Free energy of the spin-½ Heisenberg antiferromagnet in a field on the quartz net at T = 5

The infinite quartz net has sites A, B and C in each cell (x,y,z). The bonds are A–B, A–B(−1,0,0), A–C(−1,0,−1), A–C(0,−1,−1), B–C, B–C(0,−1,0) and their translates, where a bare letter means cell 0. Each site has Pauli matrices σ = (X, Y, Z), and H is the sum of σᵢ·σⱼ over bonds and −4 Zᵢ over sites. Bound f = −T ln tr e^(−H/T) per site.

Bounds are rounded outwards (lower ones down, upper ones up). Gaps and their scale Δ come from the printed numbers, and Δ is rounded up.

Cover the lattice with copies of a tile of N sites. The product of their Gibbs states gives Nf ≤ −T ln tr e^(−H_tile/T) + ⟨cut bonds⟩ (Gibbs–Bogoliubov). For a lower bound, put bonds related by H's symmetries in one class, and divide each coupling in the tile by the share of its class that the tiles keep. H is then the mean of that tiling's symmetric images, and as f is concave in H, Nf is at least the scaled tile's free energy.

The tile 1 = A, 2 = B, 3 = C has these levels, with Sᶻ = ΣZᵢ/2.
total spin 1/2: −4, 0
total spin 3/2: 2
These are without the field, which adds −8 Sᶻ.
The trace is e^(2) + e^(8/5) + e^(4/5) + e^(2/5) + 1 + … ≈ 17.87, and the cut bonds add 1.203, so f ≤ −4.4042. Scaling 1–2, 2–3 by 3 makes the trace e^(16/5) + e^(8/5) + e^(6/5) + e^(4/5) + e^(−2/5) + … ≈ 36.3135, so f ≥ −5.9870.

The tile 1 = C(0,0,−1), 2 = B, 3 = C, 4 = A(1,0,0), 5 = A(0,1,0), 6 = B(0,1,0), repeated by (1,0,0), (0,2,0) and (0,1,1), has these levels.
total spin 0: −4 − 2√13, −6, −2 (×2), −4 + 2√13
total spin 1: −4 − 2√5, −1 − √17 (×2), −4 (×2), −4 + 2√5, 2, −1 + √17 (×2)
total spin 2: −2, 0 (×2), 4 (×2)
total spin 3: 6
These are without the field, which adds −8 Sᶻ.
The trace is 2e^(18/5) + e^(3.29) + 2e^(16/5) + 2e^(2.62) + 4e^(12/5) + … ≈ 308.5, and the cut bonds add 1.405, so f ≤ −4.5422. Scaling 2–3, 1–4, 2–4, 1–5, 3–6, 5–6 by 2 makes the trace e^(4.99) + e^(4.48) + e^(4) + 2e^(3.65) + e^(3.39) + … ≈ 610.7, so f ≥ −5.3456.

These are the bounds from the most compact tiles found, with times that leave out that search.
N | bonds kept | f ≥ | f ≤ | time
3 | 2 of 6 | −5.9870 | −4.4042 | 0.02 s
6 | 6 of 12 | −5.3456 | −4.5422 | 0.03 s
9 | 10 of 18 | −5.2513 | −4.5739 | 0.09 s
12 | 14 of 24 | −5.2164 | −4.5868 | 4 s

Now order the sites by z, then y, then x, then letter. Give each a shield, a few earlier sites, and let h be its bonds to earlier sites plus its field. By strong subadditivity, f is at least the mean over sites of ⟨h⟩ − T[S(site and shield) − S(shield)]. Each term alone is at least −T ln λmax(R), where R is e^(−h/T) traced over the site.
A has the earlier neighbours B(−1,0,0), C(−1,0,−1), C(0,−1,−1), and R has eigenvalues 2.313, 2.453 (×2), 3.067, 3.224 (×2), 3.902, 4.822. Its shield then grows by C(0,−1,0), C(0,0,−1).
B has the earlier neighbours A, C(0,−1,0), and R has eigenvalues 2.334, 2.675, 3.091, 3.930. Its shield then grows by C(0,0,−1), C(1,−1,−1), C(1,−1,0).
C has the earlier neighbour B, and R has eigenvalues 2.453, 3.224. Its shield then grows by C(1,−1,0), C(0,1,−1), C(−1,1,−1), C(0,0,−1).
So −(5/3) ln(4.822 × 3.930 × 3.224) gives f ≥ −6.86. The Markov entropy decomposition instead minimizes that mean over density matrices that agree wherever their images under H's symmetries overlap, with shields grown to k sites. Its gap to the best tiling's f ≤ −4.5868 is given relative to Δ = 1.40, the most that the best lower bound lets f lie below −T ln 2.
k | unknown averages | f ≥ | gap/Δ | time
1 | 33 | −5.0386 | 32% | 0.2 s
2 | 39 | −4.9704 | 27% | 0.1 s
3 | 91 | −4.9118 | 23% | 0.2 s
4 | 373 | −4.8684 | 20% | 1 s
5 | 1381 | −4.8568 | 19% | 9 s

These are some uncertified averages in the density matrices that attain those bounds, with a dash where none of them holds the sites.
average | k = 1 | k = 2 | k = 5
⟨XX⟩ on A, B | −0.264 | −0.241 | −0.196
⟨ZZ⟩ on A, B | −0.082 | −0.062 | −0.030
⟨Z⟩ on A | 0.340 | 0.348 | 0.361
⟨ZZ⟩ on B(−1,0,0), C(−1,0,−1) | 0.309 | 0.304 | 0.155
⟨ZZ⟩ on B(−1,0,0), C(0,−1,−1) | 0.313 | 0.260 | 0.191
⟨ZZ⟩ on C(−1,0,−1), C(0,−1,−1) | 0.313 | 0.162 | 0.153
⟨ZZ⟩ on B, C(1,−1,0) | – | −0.018 | 0.101

With translations as the only lattice symmetry, k = 3 gives −4.9578. For comparison, the high-temperature series −T ln 2 − 11T⁻¹ + 30T⁻² − (217/6)T⁻³ is no bound. It is set beside the bounds on f here.
T | k = 3 ≥ | tiles ≤ | series
20 | −14.359 | −14.279 | −14.342
10 | −7.812 | −7.651 | −7.768
5 | −4.912 | −4.586 | −4.755
5/2 | −3.917 | −3.283 | −3.648
5/4 | −3.812 | −2.822 | −8.984